Handy–Bessis bounds for a symmetric top in the potential 30 cos θ − cos⁴θ − 6 cos⁶θ, with M = 2 and K = −1

A symmetric top, whose axis is at an angle θ to a field, has H = J² + V with V = 30 cos θ − cos⁴θ − 6 cos⁶θ. Energies are in units of the rotational constant B, and leave out the constant (A − B)K². The angular momentum is M = 2 about the field and K = −1 about the axis, and J is not truncated. Bound the lowest level of this sector, E₀.

Bounds, including derived ones, are rounded outwards (lower ones down, upper ones up). Widths and widening factors come from the printed numbers, and keep two significant digits.

Let z = cos θ, with a prime for d/dz. The lowest state has no node, so μₜ = ∫zᵗ Gψ dz, with G = (1 − z)^(3/2) (1 + z)^(1/2), are the moments of a positive measure. For a test function Gh, (H − E)Gh = GR with
  R = (z² − 1)h″ + (6z + 2)h′ + (−6z⁶ − z⁴ + 30z + 6 − E)h.
At E = E₀, ∫GRψ dz = 0. Taking h = zᵗ gives
  −6μₜ₊₆ − μₜ₊₄ + 30μₜ₊₁ + [(t + 2)(t + 3) − E]μₜ + 2tμₜ₋₁ − t(t − 1)μₜ₋₂ = 0
With μ₀ = 1, in terms of E, μ₁, μ₂, μ₃, μ₄ and μ₅,
  μ₆ = (6 − E + 30μ₁ − μ₄)/6
  μ₇ = (2 + 12μ₁ − Eμ₁ + 30μ₂ − μ₅)/6
  μ₈ = (−18 + E − 6μ₁ + 120μ₂ − 6Eμ₂ + 180μ₃ + μ₄)/36
  μ₉ = (−2 − 48μ₁ + Eμ₁ + 6μ₂ + 180μ₃ − 6Eμ₃ + 180μ₄ + μ₅)/36

Their Hankel matrix must be positive, also when weighted by 1 − z². For instance,
  μ₄μ₆ − μ₅² = (6μ₄ − Eμ₄ + 30μ₁μ₄ − μ₄² − 6μ₅²)/6 ≥ 0
Where that fails, some h has R > 0, which the integral above forbids at E₀. At E = −16.7,
  h = z⁴ + z³ + 0.6z² + 0.1z + 0.08
  h′ = 4z³ + 3z² + 1.2z + 0.1
  h″ = 12z² + 6z + 1.2
  R = −6z¹⁰ − 6z⁹ − 4.6z⁸ − 1.6z⁷ − 1.08z⁶ + 29.9z⁵ + 88.62z⁴ + 72.7z³ + 19.02z² + 1.67z + 0.816
R is positive for −1 < z < 1, with minimum 0.043 at z ≈ −0.637. As h > 0 too, the local energy E + R/h exceeds E, and E₀ > −16.7 (Barta).
At E = −15.2,
  h = z⁶ + z⁵ + 0.4z⁴ − 0.4z³ + 0.15z² − 0.05z + 0.0504
  h′ = 6z⁵ + 5z⁴ + 1.6z³ − 1.2z² + 0.3z − 0.05
  h″ = 30z⁴ + 20z³ + 4.8z² − 2.4z + 0.3
  R = −6z¹² − 6z¹¹ − 3.4z¹⁰ + 1.4z⁹ − 1.3z⁸ + 30.7z⁷ + 116.7476z⁶ + 95.25z⁵ − 9.1704z⁴ − 30.38z³ − 3.42z² + 3.152z + 0.66848
R is positive for −1 < z < 1, with minimum 0.0035 at z ≈ −0.329. Also h > 0, so E₀ > −15.2.
At E = −13.5,
  h = −z⁴ + 3z³ + 2z² + 1.6z + 0.2
  h′ = −4z³ + 9z² + 4z + 1.6
  h″ = −12z² + 18z + 4
  R = 6z¹⁰ − 18z⁹ − 11z⁸ − 12.6z⁷ − 3.2z⁶ − 31.6z⁵ + 34.3z⁴ + 182.5z³ + 145z² + 36.8z + 3.1
R is positive for −1 < z < 1, with minimum 0.12 at z ≈ −0.746. Here h changes sign at z ≈ −0.145. Kept only where h < 0, so that hR < 0, the test function is a trial state of energy below E, so E₀ < −13.5.
At E = −14.7,
  h = −z⁶ + 5z⁵ + 6z⁴ + 6z³ + 0.4z² + 1.2z − 0.052
  h′ = −6z⁵ + 25z⁴ + 24z³ + 18z² + 0.8z + 1.2
  h″ = −30z⁴ + 100z³ + 72z² + 36z + 0.8
  R = 6z¹² − 30z¹¹ − 35z¹⁰ − 41z⁹ − 8.4z⁸ − 43.2z⁷ + 63.212z⁶ + 520.3z⁵ + 600.252z⁴ + 228.2z³ + 13.88z² − 3.92z + 0.5236
R is positive for −1 < z < 1, with minimum 0.0062 at z ≈ −0.820. Here h changes sign at z ≈ 0.0423, so E₀ < −14.7.
The table has the best bounds found as more moments are used, each with an exactly checked h. Diagonalization guides the search for E. The interval's width is relative to the first excitation energy in this sector, E₁ − E₀ ≈ 15.3.

moments up to | matrix size | E₀ | width | seconds
z⁶ | 4 | [−31.1, 29.5] | 4.0 | 0.03
z⁸ | 5 | [−20.6, −8.1] | 0.82 | 0.03
z¹⁰ | 6 | [−16.2, −13.9] | 0.15 | 0.04
z¹² | 7 | [−15.13, −14.80] | 0.022 | 0.04
z¹⁴ | 8 | [−14.976, −14.936] | 0.0026 | 0.06
z¹⁶ | 9 | [−14.9578, −14.9537] | 2.7×10⁻⁴ | 0.07
z²⁰ | 11 | [−14.955774, −14.955741] | 2.2×10⁻⁶ | 0.1
z²⁴ | 13 | [−14.9557577, −14.9557574] | 2.0×10⁻⁸ | 0.2

With moments up to z¹²: leaving out the matrix weighted by 1 − z² widens the interval to [−112.9, −11.6], by a factor of 310.

Perturbation theory about the free top multiplies its lowest state by 1 + h₁ + h₂ + …, with
  h₁ = (−1067145z + 24405z² − 11375z³ + 22785z⁴ − 4536z⁵ + 18900z⁶)/207900
Its partial sums, of the terms as rounded, compare with the best bounds on E₀ as follows.

order | energy term | sum | (sum − nearer bound)/(E₁ − E₀)
0 and 1 | −3119/693 ≈ −4.50 | −4.50 | 0.68
2 | ≈ −21.30 | −25.80 | −0.71
3 | ≈ 13.75 | −12.05 | 0.19
4 | ≈ 19.29 | 7.24 | 1.5
5 | ≈ −63.78 | −56.54 | −2.7
6 | ≈ 6.30 | −50.24 | −2.3

Let E* be the lowest level for M = 3. With test functions (1 − z)² (1 + z) h,
  R = (z² − 1)h″ + (8z + 2)h′ + (−6z⁶ − z⁴ + 30z + 12 − E)h
  −6μₜ₊₆ − μₜ₊₄ + 30μₜ₊₁ + [(t + 3)(t + 4) − E]μₜ + 2tμₜ₋₁ − t(t − 1)μₜ₋₂ = 0
  μ₆ = (12 − E + 30μ₁ − μ₄)/6
  μ₇ = (2 + 20μ₁ − Eμ₁ + 30μ₂ − μ₅)/6
  μ₈ = (−24 + E − 6μ₁ + 180μ₂ − 6Eμ₂ + 180μ₃ + μ₄)/36
At E = −4.25,
  h = z⁶ + z⁵ + 0.7z⁴ − 0.2z³ + 0.4z² − 0.16z + 0.084
  h′ = 6z⁵ + 5z⁴ + 2.8z³ − 0.6z² + 0.8z − 0.16
  h″ = 30z⁴ + 20z³ + 8.4z² − 1.2z + 0.8
  R = −6z¹² − 6z¹¹ − 5.2z¹⁰ + 0.2z⁹ − 3.1z⁸ + 31.16z⁷ + 123.346z⁶ + 109.41z⁵ + 16.091z⁴ − 11.65z³ − 0.7z² + 1.44z + 0.245
R is positive for −1 < z < 1, with minimum 0.0071 at z ≈ −0.260. Also h > 0, so E* > −4.25.
At E = −3,
  h = −z⁴ + 3z³ + 1.5z − 0.15
  h′ = −4z³ + 9z² + 1.5
  h″ = −12z² + 18z
  R = 6z¹⁰ − 18z⁹ + z⁸ − 12z⁷ + 0.9z⁶ − 31.5z⁵ + 31.15z⁴ + 127z³ + 75z² + 12z + 0.75
R is positive for −1 < z < 1, with minimum 0.12 at z ≈ −0.645. Here h changes sign at z ≈ 0.0982, so E* < −3.
Moments up to z²⁴ put E* in [−4.0177405, −4.0177403], and E* − E₀ in [10.9380169, 10.9380174].